Lower bounds from smaller clusters, for ⁹Be μ⁻ μ⁻ e⁻ e⁻

Five point charges move in continuous three-dimensional space, with H = Σ pᵢ²/2mᵢ + Σᵢ<ⱼ qᵢqⱼ/rᵢⱼ and ħ = 1. Particles 1 to 5 are ⁹Be, μ⁻, μ⁻, e⁻, e⁻, with charges +4, −1, −1, −1, −1 and masses 16424, 206.77, 206.77, 1, 1 in electron masses, so that energies are in hartree. Only Coulomb forces act, and nothing decays. E is the bottom of the spectrum, at zero total momentum, with identical particles symmetric in space. Labels such as 12 name groups of particles. Bound E by splitting H.

Bounds are rounded outwards (lower ones down, upper ones up), with each ν in the sums over pairs rounded down. Gaps, and percentages of them, come from the printed numbers.

If H is split into pieces, E is at least the sum of their ground energies. An attraction −g/r with kinetic energy νk²/2, where the momentum k is conjugate to the separation, has the ground energy −g²/(2ν). An isolated pair has ν = 1/mᵢ + 1/mⱼ:
attracting pairs | g | ν | energy alone
12, 13 | 4 | 1/16424 + 1/206.77 | −1634
14, 15 | 4 | 1/16424 + 1 | −8.000

Drop the repulsions (23, 24, 25, 34, 35, 45) and divide each particle's kinetic energy equally among its attractions. Rounded down, the pairs get ν₁₂ = ν₁₃ = 0.004851; ν₁₄ = ν₁₅ = 1.000, so E ≥ −½[2 × 16/0.004851 + 2 × 16/1.000] ≥ −3314.3. Better, particle 1 gives 0.5 to 12 and 0.5 to 13. Then ν₁₂ = ν₁₃ = 0.004866; ν₁₄ = ν₁₅ = 1, and E ≥ −½[2 × 16/0.004866 + 2 × 16/1] ≥ −3304.2.

At zero total momentum p₁ can be eliminated, and any combination Σcₙpₙ with cⱼ − cᵢ = 1 (and c₁ = 0) is conjugate to the separation of i and j. A semidefinite program picks
k₁₂ = p₂ + 0.006p₃ + 0.012p₄ + 0.012p₅, ν₁₂ = 0.00489
k₁₃ = 0.006p₂ + p₃ + 0.012p₄ + 0.012p₅, ν₁₃ = 0.00489
k₁₄ = p₄, ν₁₄ = 0.999
k₁₅ = p₅, ν₁₅ = 0.999
To four decimals, Σνk² is 0.0049p₂² + 0.0049p₃² + 0.999p₄² + 0.999p₅² + 0.0001p₂·p₃ + 0.0001p₂·p₄ + 0.0001p₂·p₅ + 0.0001p₃·p₄ + 0.0001p₃·p₅, and twice the kinetic energy is 0.0049p₂² + 0.0049p₃² + 1.0001p₄² + 1.0001p₅² + 0.0001p₂·p₃ + 0.0001p₂·p₄ + 0.0001p₂·p₅ + 0.0001p₃·p₄ + 0.0001p₃·p₅ + 0.0001p₄·p₅. Unrounded, the latter minus the former is positive semidefinite. So E ≥ −½[2 × 16/0.004890 + 2 × 16/0.999] ≥ −3288.0.

A triple can also keep part of a repulsion. Each takes a positive part of the kinetic form, which fixes its three ν (rounded here, with their shares of the isolated values; the rest of each is spent in triples that lack that pair). Its energy is at least inf (hφ)/φ for its Hamiltonian h and any φ > 0 (Barta). Here log φ is a polynomial of 255 terms in compactified distances, and Bernstein expansions verify the infimum. With optimized shares:
123: potential −3.98/r₁₂ − 3.98/r₁₃ + 1/r₂₃, with ν₁₂ = 0.004871 (99%), ν₁₃ = 0.004871 (99%), ν₂₃ = 0.009618 (99%). Its pair 12 alone would have −1626, and the triple is above −2776.93.
124 (and likewise 125, 134, 135): potential −0.01/r₁₂ − 1.29/r₁₄ + 1/r₂₄, with ν₁₂ = 0.00001291 (0.26%), ν₁₄ = 0.20560196 (21%), ν₂₄ = 0.20755245 (21%). No φ was verified here, but without repulsion a splitting into pairs, with the unrounded ν, puts it above −15.84.
145: potential −1.42/r₁₄ − 1.42/r₁₅ + 1/r₄₅, with ν₁₄ = 0.5874 (59%), ν₁₅ = 0.5874 (59%), ν₄₅ = 1.0904 (55%). Its pair 14 alone would have −1.72, and the triple is above −2.18.
So E ≥ −2776.93 − 4 × 15.84 − 2.18 ≥ −2842.5.

From above, 300 correlated Gaussians give E ≤ −2790.3, in ball arithmetic. Relative to that energy:
pieces | E ≥ | gap | seconds
pairs, equal shares | −3314.3 | 19% | –
pairs, tuned shares | −3304.2 | 18% | –
pairs, mixed momenta | −3288.0 | 18% | 0.04
triples | −2842.5 | 1.9% | 170
Thus −2842.5 ≤ E ≤ −2790.3, from the row for triples. Triples close 90% of the gap that pairs leave.

The rest is uncertified. The triples' own trial energies add up to −2790.0, so all of their gap could come from bounding them, and not from the splitting. With the repulsions dropped, the best triples would give about −3280. In the Gaussian state the repulsion is 448 (23), 6.76 (24, 25, 34, 35) and 0.947 (45), or 92% of the pairs' gap of 497.7. Each triple's mean in that state exceeds its bound. The last column is the loss, relative to |E|, of the best splitting without that triple and its copies.
triple | mean | excess, over all copies | loss without it
123 | −2772.03 | 4.90 | 17%
124 (×4) | −4.05 | 47.16 | under 0.5%
145 | −2.14 | 0.04 | under 0.5%

The relaxations' optimal ⟨1/r⟩, beside the Gaussian state's:
pairs | coupling | pairs' optimum | triples' optimum | Gaussians
12, 13 | −4 | 818 | 750 | 753
14, 15 | −4 | 4.00 | not resolved | 1.69
23 | +1 | dropped | 450 | 448
24, 25, 34, 35 | +1 | dropped | not resolved | 1.69
45 | +1 | dropped | not resolved | 0.947